Ground-state bootstrap of a double well coupled to three harmonic modes

On the whole of ℝ⁴, with ħ = 1, H = ½(p_x² + p_y² + p_z² + p_w²) + V and
  V = (x² − 2)² + (y − x)² + 0.25(z − x²)² + (w − x²/4)².
Bound the ground energy E₀ on both sides.

Bounds, including derived ones, are rounded outwards (lower ones down, upper ones up). Widths and growth factors come from the printed numbers, and keep two significant digits.

Expanded, V = 1.3125x⁴ − 0.5x²z − 0.5x²w − 3x² − 2xy + y² + 0.25z² + w² + 4. The ground state is invariant under (x, y) → (−x, −y). The partial derivatives of V are
  V_x = 5.25x³ − xz − xw − 6x − 2y
  V_y = −2x + 2y
  V_z = −0.5x² + 0.5z
  V_w = −0.5x² + 2w
Stationarity, ⟨[H, O]⟩ = 0, gives
  O = xp_x: ⟨p_x²⟩ = 5.25⟨x⁴⟩ − ⟨x²z⟩ − ⟨x²w⟩ − 6⟨x²⟩ − 2⟨xy⟩
  O = yp_y: ⟨p_y²⟩ = −2⟨xy⟩ + 2⟨y²⟩
  O = zp_z: ⟨p_z²⟩ = −0.5⟨x²z⟩ + 0.5⟨z²⟩
  O = wp_w: ⟨p_w²⟩ = −0.5⟨x²w⟩ + 2⟨w²⟩
  O = p_z: −0.5⟨x²⟩ + 0.5⟨z⟩ = 0
  O = p_w: −0.5⟨x²⟩ + 2⟨w⟩ = 0
So E₀ = ⟨ε⟩, with ε = 3.9375x⁴ − 1.25x²z − 1.25x²w − 6x² − 4xy + 2y² + 0.5z² + 2w² + 4.

Every state has ⟨O†O⟩ ≥ 0, and the ground state also has ⟨O†[H, O]⟩ ≥ 0, as O cannot lower its energy. For O = ∂_x + W, with a polynomial W, these are ⟨P⟩ ≥ 0 and ⟨N⟩ ≥ 0, where
  P = xV_x + W² − W_x, N = ½V_xx − 2WV_x + 0.5|∇W|², and likewise in the other variables.

From below:
  O = ∂_x + 1.1x − 0.9y: P₁ = 5.25x⁴ − x²z − x²w − 4.79x² − 3.98xy + 0.81y² − 1.1
  O = ∂_y − 0.9x + y: P₂ = 0.81x² − 3.8xy + 3y² − 1
  O = ∂_z + 0.7z − 0.7x²: P₃ = 0.49x⁴ − 1.48x²z + 0.99z² − 0.7
  O = ∂_w + 1.4w − 0.3x²: P₄ = 0.09x⁴ − 1.34x²w + 3.96w² − 1.4
  ε − 0.5P₁ − 0.5P₂ − 0.5P₃ − 0.5P₄ = 1.0225x⁴ − 0.01x²z − 0.08x²w − 4.01x² − 0.11xy + 0.095y² + 0.005z² + 0.02w² + 6.1
This equals 1.7 + Σ vᵀGv, where the positive pivots of G's Gaussian elimination show that it is a sum of squares:
  v = (w, z, x², 1), G = [0.02, 0, −0.04, 0; 0, 0.005, −0.005, 0; −0.04, −0.005, 1.0225, −2.0225; 0, 0, −2.0225, 4.4], pivots ≈ 0.020, 0.0050, 0.94, 0.037
  v = (y, x), G = [0.095, −0.055; −0.055, 0.035], pivots ≈ 0.095, 0.0032
Hence E₀ ≥ 1.7.

Give weight 1 to x and weight 2 to y, z, w and each momentum. Both conditions, for all O up to a total weight, and stationarity, for products of two such O, form a semidefinite program in the moments. Its least and greatest ⟨H⟩ bound E₀, and its duals are checked exactly. The width between the bounds is relative to the zero-point energy, E₀ − min V ≈ 3.92.

constraints | free moments | lower | upper | width | seconds
⟨V⟩ with position moments only | 11 | 0 | none | — | 0.02
weight 2, without ⟨O†[H, O]⟩ ≥ 0 | 8 | 2.09 | none | — | 0.03
weight 2 (10 operators) | 8 | 2.09 | 5.12 | 0.77 | 0.04
weight 3 (18 operators) | 24 | 3.70 | 5.03 | 0.34 | 0.1
weight 4 (54 operators) | 66 | 3.9181 | 3.934 | 0.0041 | 1
weight 5 (90 operators) | 176 | 3.91990 | 3.9295 | 0.0024 | 12

Trial states give E₀ ≤ 4.017 (Hartree product) and E₀ ≤ 3.92020 (26 oscillator states a variable). The bootstrap's upper bound passes the first at weight 4.

With constraints left out at weight 4, each bound's distance from the opposite end of the best interval, [3.91990, 3.92020], grows by the factor in brackets:

restriction | lower | upper
momenta appear in no product | 3.42 (×240) | 5.01 (×77)
no O above weight 2 mixes variables | 3.827 (×44) | 4.50 (×41)
no O of weight 4 acts on y | 3.896 (×12) | 3.958 (×2.7)
no O of weight 4 acts on z | 3.9125 (×3.7) | 3.961 (×2.9)
no O of weight 4 acts on w | 3.9141 (×2.9) | 3.944 (×1.7)

The same constraints bound other means. The further columns are uncertified.

mean of | certified at weight 4 | a loose optimum at weight 2, without ⟨O†[H, O]⟩ ≥ 0 | Hartree product state
z | [1.632, 1.669] | 2.01 | 1.68
w | [0.4080, 0.4172] | 0.50 | 0.42
x² | [1.632, 1.669] | 2.01 | 1.68
y² | [1.844, 1.911] | 2.04 | 1.91
z² | [3.47, 3.59] | 4.74 | 3.54
w² | [0.5309, 0.5376] | 0.61 | 0.53
xy | [1.517, 1.572] | 1.77 | 1.56
zw | [0.697, 0.725] | 1.01 | 0.71
y²w² | [1.017, 1.062] | not fixed | 1.01

The covariance of x and y is in [1.517, 1.572], so they are correlated. The variance of x is at least 1.632, so the dipole sum rule makes its polarizability at least 4 × 1.632² ≥ 10.653. The harmonic approximation min V + ½Σω, with min V ≈ 0 and ω ≈ 0.63, 1.32, 1.41, 4.83, gives 4.095, which is provably too high.